How many s, p, d, f and g electrons does No²⁺ have?

The nobelium ion No²⁺ has 100 electrons and a fixed nucleus, with H = Σᵢ(−½∇ᵢ² − 102/rᵢ) + W (continuum, nonrelativistic, atomic units), where W sums 1/rᵢⱼ over 4950 pairs. Let n count the electrons with orbital angular momentum l. Bound ⟨n⟩ in an exact ground state, of energy E.

Bounds are rounded outwards (lower ones down, upper ones up). The gap and percentages come from the printed numbers.

The Hartree–Fock determinant [Rn] 5f¹⁴ ¹S gives E ≤ −32788. So for any number t, a lower bound L on H + tn gives, in the ground state, t⟨n⟩ ≥ L − E ≥ L + 32788. Smearing the 100 electrons to Gaussians of width s lowers their repulsion, and their difference from a screening charge (charges q shaped like exp(−r²/a²)) has a positive Coulomb energy. Dropping that square gives Onsager's inequality W ≥ Σᵢu(rᵢ) − D, with u(r) = maxₛ[Σq erf(r/√(a² + s²))/r − 1/(√(2π)s)] and D = ΣΣqq′/√(π(a² + a′²)). That leaves independent electrons, whose lowest levels we add up. At t = 0, (q, a) = (3.8, 0.021), (15.1, 0.075), (38.5, 0.23), (40.7, 0.74) gives D ≤ 12658.62 (the unrounded sum of self-energies near 274, 1213, 2571, 893 and cross terms near 831, 715, 236, 2712, 932, 2282). At a few radii, with one term for each Gaussian and the smeared electron's self-energy last, adding the terms as rounded:

r | best s | u(r) | screened charge 102 − ru
0.01 | 0.011 | 171 + 223 + 189 + 62 − 36 = 609 | 95.9
0.03 | 0.016 | 113 + 211 + 187 + 62 − 25 = 548 | 85.6
0.1 | 0.034 | 38.0 + 138.0 + 175.9 + 61.6 − 11.7 = 401.8 | 61.8
0.3 | 0.081 | 12.7 + 50.3 + 117.8 + 58.5 − 4.9 = 234.4 | 31.7
1 | 0.28 | 3.80 + 15.10 + 38.50 + 37.69 − 1.42 = 93.67 | 8.3
3 | 1.2 | 1.27 + 5.03 + 12.83 + 13.53 − 0.33 = 32.33 | 5.0

Lower bounds on the filled levels of −½∇² − 102/r + u are 1s² −4608.16, 2s² −821.98, 2p⁶ −799.94, 3s² −216.87, 3p⁶ −205.42, 3d¹⁰ −183.51, 4s² −58.72, 4p⁶ −53.14, 4d¹⁰ −42.55, 4f¹⁴ −27.77, 5s² −13.91, 5p⁶ −11.56, 5d¹⁰ −7.31, 6s² −2.92, 6p⁶ −2.30, 5f¹⁴ −2.17, so E ≥ −20632.14 − 12658.62 ≥ −33291. That gap, 503 or 1.5% of the upper bound's size, gets divided by t, so t can't be small, while a large t distorts the atom.

The term tn shifts every level of one l by t, so t > 0 bounds the count from below and t < 0 from above. Each time the screening is refitted and the levels are refilled. An l that the determinant leaves empty is only lowered. The table has the best t of a round series, and, if that gives information, a smaller and a larger one.

l | t | L | count
s | 150 | −32244 | ≥ 3.6
s | 300 | −31500 | ≥ 4.2
s | 700 | −29901 | ≥ 4.1
s | −20 | −33804 | ≤ 50.8
s | −50 | −35057 | ≤ 45.4
s | −100 | −37673 | ≤ 48.9
p | 100 | −31663 | ≥ 11.2
p | 200 | −30463 | ≥ 11.6
p | 500 | −28515 | ≥ 8.5
p | −20 | −34153 | ≤ 68.3
p | −50 | −35859 | ≤ 61.5
p | −100 | −39220 | ≤ 64.4
d | 20 | −32809 | ≥ −1.1 (no information)
d | 50 | −32213 | ≥ 11.5
d | 100 | −31697 | ≥ 10.9
d | −20 | −34265 | ≤ 73.9
d | −50 | −36062 | ≤ 65.5
d | −100 | −39655 | ≤ 68.7
f | 20 | −32978 | ≥ −9.5 (no information)
f | 50 | −32706 | ≥ 1.6
f | 100 | −32706 | ≥ 0.8
f | −30 | −34637 | ≤ 61.7
f | −70 | −36877 | ≤ 58.5
f | −150 | −42489 | ≤ 64.7
g | −20 | −33729 | ≤ 47.1
g | −50 | −34952 | ≤ 43.3
g | −100 | −37800 | ≤ 50.2

With the s levels lowered by 50, (q, a) = (4.5, 0.023), (18.4, 0.088), (41.1, 0.27), (27.4, 4.9) gives D ≤ 9648.78 and, per electron, the lower bounds 1s² −4701.98, 2s² −913.64, 2p⁶ −841.87, 3s² −306.62, 3p⁶ −245.23, 3d¹⁰ −223.53, 4s² −146.21, 5s² −96.62, 4p⁶ −90.69, 4d¹⁰ −80.29, 6s² −76.56, 7s² −66.27, 4f¹⁴ −65.82, 8s² −60.34, 9s² −56.68, 10s² −54.35, 11s² −52.86, 12s² −51.92, 13s² −51.36, 14s² −51.02, 15s² −50.79, 16s² −50.64, 17s² −50.53, 18s² −50.45, 19s² −50.38, 20s² −50.33, 21s² −50.29, 22s² −50.26, 23s² −50.23, 24s² −50.20, so H + tn ≥ −25407.48 − 9648.78 ≥ −35057. Compared with t = 0, the filling has 2 more in 7s, 2 more in 8s, 2 more in 9s, 2 more in 10s, 2 more in 11s, 2 more in 12s, 2 more in 13s, 2 more in 14s, 2 more in 15s, 2 more in 16s, 2 more in 17s, 2 more in 18s, 2 more in 19s, 2 more in 20s, 2 more in 21s, 2 more in 22s, 2 more in 23s and 2 more in 24s, with 6 fewer in 5p, 10 fewer in 5d, 14 fewer in 5f and 6 fewer in 6p. Hence the s count is ≤ (−35057 + 32788)/(−50) ≤ 45.4.

With the d levels raised by 50, (q, a) = (4.8, 0.024), (19, 0.092), (38.2, 0.27), (34.7, 0.93) gives D ≤ 11880.41 and, per electron, the lower bounds 1s² −4624.17, 2s² −834.77, 2p⁶ −813.03, 3s² −227.27, 3p⁶ −215.88, 3d¹⁰ −144.22, 4s² −67.47, 4p⁶ −61.95, 4f¹⁴ −36.89, 5s² −20.07, 5p⁶ −17.63, 5f¹⁴ −7.33, 6s² −5.54, 6p⁶ −4.61, 7s² −2.12, 7p⁶ −1.84, 6f¹² −1.56, so H + tn ≥ −20332.46 − 11880.41 ≥ −32213. Compared with t = 0, the filling has 12 more in 6f, 2 more in 7s and 6 more in 7p, with 10 fewer in 4d and 10 fewer in 5d. Hence the d count is ≥ (−32213 + 32788)/50 ≥ 11.5.

With the f levels lowered by 70, (q, a) = (5.5, 0.026), (25, 0.11), (32.4, 0.34), (33.5, 1.5) gives D ≤ 10344.30 and, per electron, the lower bounds 1s² −4653.04, 2s² −860.63, 2p⁶ −839.25, 3s² −250.11, 3p⁶ −238.88, 3d¹⁰ −217.71, 4f¹⁴ −127.29, 5f¹⁴ −89.75, 4s² −86.98, 4p⁶ −81.57, 6f¹⁴ −76.79, 7f¹⁴ −72.14, 4d⁸ −71.46, so H + tn ≥ −26532.08 − 10344.30 ≥ −36877. Compared with t = 0, the filling has 14 more in 6f and 14 more in 7f, with 2 fewer in 4d, 2 fewer in 5s, 6 fewer in 5p, 10 fewer in 5d, 2 fewer in 6s and 6 fewer in 6p. Hence the f count is ≤ (−36877 + 32788)/(−70) ≤ 58.5.

Taking the best rows, and that each count lies between 0 and 100:

l | determinant | certified
s | 2 + 2 + 2 + 2 + 2 + 2 | 4.2 to 45.4
p | 6 + 6 + 6 + 6 + 6 | 11.6 to 61.5
d | 10 + 10 + 10 | 11.5 to 65.5
f | 14 + 14 | 1.6 to 58.5
g | 0 | 0.0 to 43.3

The lower bounds account for 28.9 of the 100 electrons, or 29%. The table shows a positive mean count for s, p, d and f, and leaves that open for g.